Quantum Max Cut on a triangle-free graph with 6 vertices and 7 edges, with weights

On 6 qubits, hᵢⱼ = (1 − SWAPᵢⱼ)/2 projects on a singlet. Bound the top eigenvalue λ of Σ w hᵢⱼ over the 7 edges:
w = 2 on 1–2, 1–5, 2–6, 3–4, 5–6
w = 1 on 2–3, 4–5

Bounds are rounded outwards (lower ones down, upper ones up). Percentages come from the printed bounds, and the share of λ that the matching achieves is rounded down.

Any state's score bounds λ from below. A maximum cut, {1,4,6} | {2,3,5}, misses 2–3, and scores 11/2 as a product state. Singlets on the matching 1–5, 2–6, 3–4 leave 1/4 on the other edges, and score 6 + 6/4 = 7.5.

From above, a star of d edges has Σh ≤ (d+1)/2, so the positive parts of 2⟨h⟩ − 1 form a fractional matching. Its dual, yᵢ + yⱼ ≥ w with y = 2 on {2,4,5} (0 elsewhere), gives λ ≤ (12 + 6)/2 = 9.

Squares of Hermitian operators are nonnegative, and expand by h² = h and {hᵢⱼ, hᵢₖ} = (hᵢⱼ + hᵢₖ − hⱼₖ)/2. Images are under the 4 symmetries generated by (2 5)(3 4) and (1 6).
  (8 − 5(h₁₂ + h₂₆) − h₂₃)² = 64 − 40(h₁₂ + h₂₆) − 10h₂₃ − 2.5(h₁₃ + h₃₆) − 12.5h₁₆, weight 3, 2 images
  (6 − 2h₂₃ − 5h₃₄)² = 36 − 15h₂₃ − 30h₃₄ − 5h₂₄, weight 2, 2 images
The weighted sum is ≥ 0, with constant 2×3×64 + 2×2×36 = 528. Dropping non-edges, each coefficient of −h should reach 60w:
  1–2, 1–5, 2–6, 5–6: 3×40 = 120
  2–3, 4–5: 3×10 + 2×15 = 60
  3–4: 2×2×30 = 120
So λ ≤ 528/60 = 8.8.

Diagonalization certifies 8.54138 ≤ λ ≤ 8.54139. Measured from the lower end, the stars are 5.4% off and these squares 3.0%. At level k of a hierarchy, a semidefinite program finds the best sum of squares of degree-k polynomials in Paulis or swaps:
  Pauli level 1 (7 moments): λ ≤ 10.8521, 27% off
  swap level 1 (24 moments): λ ≤ 8.54139, <0.001% off
  Pauli level 2 (24 moments): λ ≤ 8.54139, <0.001% off
  swap level 2 (31 moments, 0.1 s): λ ≤ 8.54139, <0.001% off

Total spin 3 scores 0. For each lower total spin S, the top eigenvalue, and its bound from swap level 1 with ⟨hS²⟩ = S(S+1)⟨h⟩ imposed:
  S = 2, irrep [5,1], dimension 6 − 1 = 5: x/2 ≈ 4.303, where x² − 10x + 12 = 0; bound 4.303
  S = 1, irrep [4,2], dimension 15 − 6 = 9: x/2 ≈ 6.764, where x³ − 24x² + 160x − 248 = 0; bound 6.969
  S = 0, irrep [3,3], dimension 20 − 15 = 5: x/2 ≈ 8.541, where x² − 22x + 84 = 0; bound 8.542
Only S = 0 has a bound reaching λ.

By the printed squares alone, the matching achieves 7.5/8.8 ≥ 85.2% of λ.